XY square-lattice fragment of five spins with a mode that reaches one spin

With Pauli matrices X, Y, Z, and no cut-off on the quanta, whose energy is the unit,
H = h + a†a + gV(a + a†), g = 2,
h = 0.5(X₁ + X₂ + X₃ + X₄ + X₅) + 0.5(X₁X₂ + Y₁Y₂ + X₂X₃ + Y₂Y₃ + X₂X₅ + Y₂Y₅ + X₃X₄ + Y₃Y₄ + X₄X₅ + Y₄Y₅),
V = Z₃.
Enclose the lowest energy E.

Bounds are rounded outwards (lower ones down, upper ones up). Gaps come from the printed numbers.

h has the lowest level −3.681. With |A|² = A†A, dropping |a + gV|² leaves h − 4V² ≥ −7.681, where
V² = 1.
The bound ignores the commutators
C = [h, V] = −iY₃ − i(X₂Y₃ − Y₂X₃ − X₃Y₄ + Y₃X₄),
D = [V, C] = −2X₃ − 2(X₂X₃ + Y₂Y₃ + X₃X₄ + Y₃Y₄),
C†C = 5 + 2(X₂ + X₄) − 2(Z₂Z₃ − X₂X₄ − Y₂Y₄ + Z₃Z₄).

Eigenstates have ⟨[H, Va]⟩ = ⟨(C − V)a − gV²⟩ = 0. Adding cg times this and its adjoint turns the square into |a + g(1 − c)V − gcC|², and leaves h − g²[(1 + c²)V² − c(1 − c)D + c²C†C]. Its lowest level, a lower bound on E for any c, is at least −7.208 at c = 0.02, −7.000 at 0.03, −6.643 at 0.05, −7.260 at 0.1 and −8.823 at 0.15 (near the best of eleven values tried, 20 ms in all). For c = 0.05 the operator is
h − 4.01V² + 0.19D − 0.01C†C = −4.06 + 0.5(X₁ + X₅) + 0.48(X₂ + X₄) + 0.12X₃ + 0.5(X₁X₂ + Y₁Y₂ + X₂X₅ + Y₂Y₅ + X₄X₅ + Y₄Y₅) + 0.12(X₂X₃ + Y₂Y₃ + X₃X₄ + Y₃Y₄) + 0.02(Z₂Z₃ − X₂X₄ − Y₂Y₄ + Z₃Z₄).

The adiabatic bound works with the coordinate q = (a + a†)/2 instead. The zero-point energy of an oscillator of frequency κ gives a†a ≥ (1 − κ²)q² − (1 − κ)/2, and what is left can be minimized at each q. The lowest level of h + 4qV is concave in q, so it lies above its chords, and its slope is at most 4 in size. At q = 0, ±0.4, …, ±2.4 it is at least −3.681, −4.386, −5.746, −7.254, −8.807, −10.379, −11.96. With κ = 0.05 the worst piece is −2.519 − 3.93q + 0.9975q² − 0.475, at q ≈ 1.970, so E ≥ −6.865. A finer and wider grid gives −6.864 at κ = 0.05, and a coherent state at q = 2 gives E ≤ −6.378.

Ritz gives −4.508 with 1 quantum, −5.050 with 2, −5.822 with 4, −6.334 with 8 and −6.3880289 with 16. From below, E ≥ x if every 32×32 pivot Fₙ = h + n − x − (n + 1)g²VFₙ₊₁⁻¹V is positive, where a completed square shows Fₙ ≥ n/2 for large n. With that and Ritz at 37 quanta, E is in [−6.3880377, −6.3880376] (0.1 s). Relative to the shift from h's level (≈ 2.71) the gaps are 48% (square), 9.4% (commutator) and 18% (adiabatic).

uncertified means | h | D | C†C
lowest level at c = 0 | −3.68 | 6.36 | 10.59
at c = 0.05 | −3.58 | 5.44 | 9.03
Ritz state, with ⟨a†a⟩ ≈ 3.8 | −2.51 | 1.02 | 7.78

As g varies, with the lower bounds on the left:
g | square | commutator (c) | adiabatic (κ) | E | coherent state
0.5 | −3.931 | −3.793 (0.2) | −3.772 (0.82) | [−3.746, −3.745] | −3.680
1 | −4.681 | −4.137 (0.2) | −4.153 (0.35) | [−3.998, −3.997] | −3.752
1.5 | −5.931 | −4.951 (0.1) | −5.192 (0.1) | [−4.778, −4.777] | −4.720
2 | −7.681 | −6.643 (0.05) | −6.864 (0.05) | [−6.389, −6.388] | −6.378
3 | −12.681 | −11.385 (0.03) | −11.817 (0.05) | [−11.321, −11.320] | −11.318
4 | −19.681 | −18.627 (0.02) | −18.802 (0) | [−18.303, −18.302] | −18.301